Barta's bound for the XY model on a 10-site fragment of the face-centred cubic lattice

For 10 spins 1/2, H = Σ (−SᵢˣSⱼˣ − SᵢʸSⱼʸ) over 18 bonds: 1–2, 1–3, 2–4, 2–5, 2–6, 2–7, 3–7, 4–5, 4–6, 4–8, 4–9, 5–7, 5–9, 6–7, 6–9, 7–9, 8–10, 9–10. Bound the lowest energy E with total Sᶻ = 0, and the step from E to the lowest energy with Sᶻ = 1.

Bounds are rounded outwards (lower ones down, upper ones up) unless marked “about”, and the stars' minima are rounded down. Errors and the step's range come from the printed bounds.

Every exchange element is −1/2, though the graph has odd loops, so E ≥ min Hψ/ψ for any ψ > 0 on the 252 configurations with 5 spins down. If a counts antiparallel bonds, ψ = 1 has Hψ/ψ = −0.5a. As a is at most 14 and averages 18×2×5×5/(10×9) = 10, −7 ≤ E ≤ −5.000.

Take ψ = tᵃ with t = 1.13. Exchanging an antiparallel bond's spins adds −½t^(the change in a) to the diagonal energy. The worst configuration at each a:
a | configurations | down spins of the worst | Hψ/ψ
14 | 4 | {2,3,5,8,9} | −½(4t⁻¹ + 2t⁻² + 4t⁻³ + 4t⁻⁴) ≥ −5.166
13 | 16 | {1,5,6,7,8} | −½(2 + 6t⁻¹ + 2t⁻² + 3t⁻³) ≥ −5.478
12 | 28 | {1,5,7,8,9} | −½(4t + 2 + 4t⁻¹ + 2t⁻²) ≥ −5.814
11 | 40 | {3,4,5,6,8} | −½(3t² + 1 + 7t⁻¹) ≥ −5.513
10 | 64 | {2,3,4,5,8} | −½(t⁴ + 2t³ + t² + 2t + 1 + 2t⁻¹ + t⁻²) ≥ −5.804
9 | 56 | {1,3,4,5,8} | −½(2t³ + 2t² + 3t + 1 + t⁻¹) ≥ −5.358
8 | 32 | {1,2,4,5,8} | −½(2t⁴ + 4t³ + 2t²) ≥ −5.794
7 | 8 | {2,4,5,6,7} | −½(t⁵ + 2t³ + 2t + 2) ≥ −4.495
6 | 4 | {1,2,3,5,7} | −½(2t⁴ + 4t³) ≥ −4.517
So E ≥ −5.814. Raising t worsens the row a = 10, and lowering it a = 12. Numerically, those values of a hold 25% and 17% of the true state's weight.

For comparison, a star of d bonds with Sᶻ = m has its lowest level at −Δ/4 − ½√((d+1)²/4 + (Δ² − 1)m²) if |m| ≤ (d − 1)/2, where Δ = 0 is the zz coupling. Its polarized states, at Δd/4, lie higher. H is half the sum of the stars of 2, 4 and 5 bonds around every site, with the minima −½√(1.5² − 1×0.5²), −½√(2.5² − 1×0.5²) and −6/4, so E ≥ ½(−4×0.708 − 2×1.225 − 4×1.5) = −5.641.

The eigenvector certifies −5.27222 ≤ E ≤ −5.27221. Barta's and Rayleigh's bounds, each optimized, with parameters counted after symmetry and errors relative to that upper end:
  tᵃ (1 parameter): −5.812 (10%) and −5.192 (1.5%)
  a factor per bond (5 parameters): −5.528 (4.9%) and −5.254 (0.35%)
  + pairs at distance 2 (9 parameters): −5.309 (0.70%) and −5.27205 (0.0030%)
  + all pairs (10 parameters): −5.309 (0.70%) and −5.27206 (0.0028%)
Rayleigh's best t is about 1.149, and at its unrounded value Barta's bound is about −6.1.

With 4 spins down, such functions give [−5.112, −5.05002]. So by them alone the step lies between −5.112 + 5.27206 = 0.16006 and −5.05002 + 5.309 = 0.25898. That sector's eigenvector certifies [−5.05078, −5.05077], and the two eigenvectors narrow the difference to [0.22143, 0.22145].